Hydrogen in a lens-shaped cavity and an electric field

Hard paraboloids keep an electron to r + z < 3 and r − z < 6, with H = −½∇² − 1/r − 0.2z, in atomic units. Enclose E, the lowest level with L_z = 2, in the 3D continuum.

Bounds are rounded outwards (lower ones down, upper ones up), as are the least and greatest ratios before they are added. Gaps come from the printed numbers.

The cavity runs from z = −3 to 1.5, so the free atom gives E ≥ −1/18 − 0.3.

With ξ = r + z, η = r − z and ψ = (x + iy)² f(ξ)g(η), r(H − ε)ψ/ψ = α(ξ) + β(η) − 1, where
  αf = −ξf″ − 3f′ + (−0.05ξ² − ½εξ)f,
  βg = −ηg″ − 3g′ + (0.05η² − ½εη)g.
For positive f and g that vanish at the wall, min α + min β ≥ 1 proves E ≥ ε, and max α + max β ≤ 1 proves E ≤ ε, since (H − ε)ψ/ψ then has one sign (Barta). Put ξ = 3t in f and η = 6t in g, with derivatives in t from now on. When a quotient's numerator and denominator are expanded in t^j(1 − t)^(n − j), it is a weighted mean of the ratios of their coefficients.

At ε = 1.2:
  αf = −(1/3)t f″ − f′ − (1.8t + 0.45t²)f, and a finite α needs f″(1) = −3f′(1),
  f = (1 − t)(9 − 3t − 3t² + t³) = 9 − 12t + 4t³ − t⁴,
  α = (12 − 4.2t − 6.65t² + 6.75t³ − 0.45t⁴ − 0.45t⁵)/(9 − 3t − 3t² + t³),
  with ratios 12/9 ≈ 1.333, 55.8/42 ≈ 1.329, 96.55/75 ≈ 1.287, 81.6/64 ≈ 1.275, 36.3/26 ≈ 1.396, 7/4 ≈ 1.750.
  βg = −(1/6)t g″ − 0.5g′ − (3.6t − 1.8t²)g, and a finite β needs g″(1) = −3g′(1),
  g = (1 − t)(3 + 3t − 6t² + 2t³) = 3 − 9t² + 8t³ − 2t⁴,
  β = (1.2t − 13.4t² + 27t³ − 18t⁴ + 3.6t⁵)/(3 + 3t − 6t² + 2t³),
  with ratios 0/3 ≈ 0.000, 1.2/18 ≈ 0.067, −8.6/36 ≈ −0.239, −6/32 ≈ −0.188, 0.6/13 ≈ 0.046, 0.4/2 ≈ 0.200.
Since 1.27 − 0.24 > 1, E ≥ 1.2.

At ε = 1.5:
  αf = −(1/3)t f″ − f′ − (2.25t + 0.45t²)f,
  f = (1 − t)(4 − 3t² + t³) = 4 − 4t − 3t² + 4t³ − t⁴,
  α = (4 + 3t − 9.8t² + 6.75t³ − 0.9t⁴ − 0.45t⁵)/(4 − 3t² + t³),
  with ratios 4/4 ≈ 1.000, 23/20 ≈ 1.150, 42.2/37 ≈ 1.141, 35.35/32 ≈ 1.105, 15.2/13 ≈ 1.169, 2.6/2 ≈ 1.300.
  6βg = −t g″ − 3g′ − (27t − 10.8t²)g,
  g = (1 − t)(2 + 4t − 3t² − 3t³ + 2t⁴) = 2 + 2t − 7t² + 5t⁴ − 2t⁵,
  β = (−6 − 4t − 36.4t² + 54.2t³ + 48.6t⁴ − 86.4t⁵ + 21.6t⁶)/[6(2 + 4t − 3t² − 3t³ + 2t⁴)],
  with ratios −6/12 ≈ −0.500, −40/96 ≈ −0.417, −146.4/282 ≈ −0.519, −251.4/390 ≈ −0.645, −137.2/270 ≈ −0.508, −28.2/90 ≈ −0.313, −8.4/12 ≈ −0.700.
Since 1.30 − 0.31 < 1, E ≤ 1.5.

Polynomials fitted to flatten α and β do better, and are checked exactly. Numerical solutions guide the fits and each ε. The ranges are taken at ε ≈ E, and gaps are relative to the rise 1.37 above the free level. Degree 2 gave no enclosure.
degree | range of α | range of β | lower | upper | relative gap | seconds
3 | 0.47 | 1.1 | 1.20 | 2.06 | 0.63 | 0.1
4 | 0.028 | 0.14 | 1.278 | 1.368 | 0.066 | 0.1
6 | 7.5e-4 | 0.0043 | 1.3174 | 1.3199 | 0.0018 | 0.1
8 | 8.4e-6 | 3.2e-4 | 1.31856 | 1.31873 | 1.2e-4 | 0.2
11 | 1.0e-9 | 2.9e-7 | 1.31864584 | 1.31864599 | 1.1e-7 | 0.2
15 | 4.0e-14 | 1.8e-10 | 1.318645913607 | 1.318645913695 | 6.4e-11 | 0.3
α and β approach the separation constants 1.252 and −0.252 (uncertified).

Varying the coefficient of z:
coefficient of z | lower | upper
0.2 | 0.929527 | 0.929528
0 | 1.134050 | 1.134051
−0.2 | 1.318645 | 1.318646
−0.4 | 1.481959 | 1.481960
E is concave in that coefficient, so at −0.2 the chords give −0.93 ≤ ⟨z⟩ ≤ −0.81.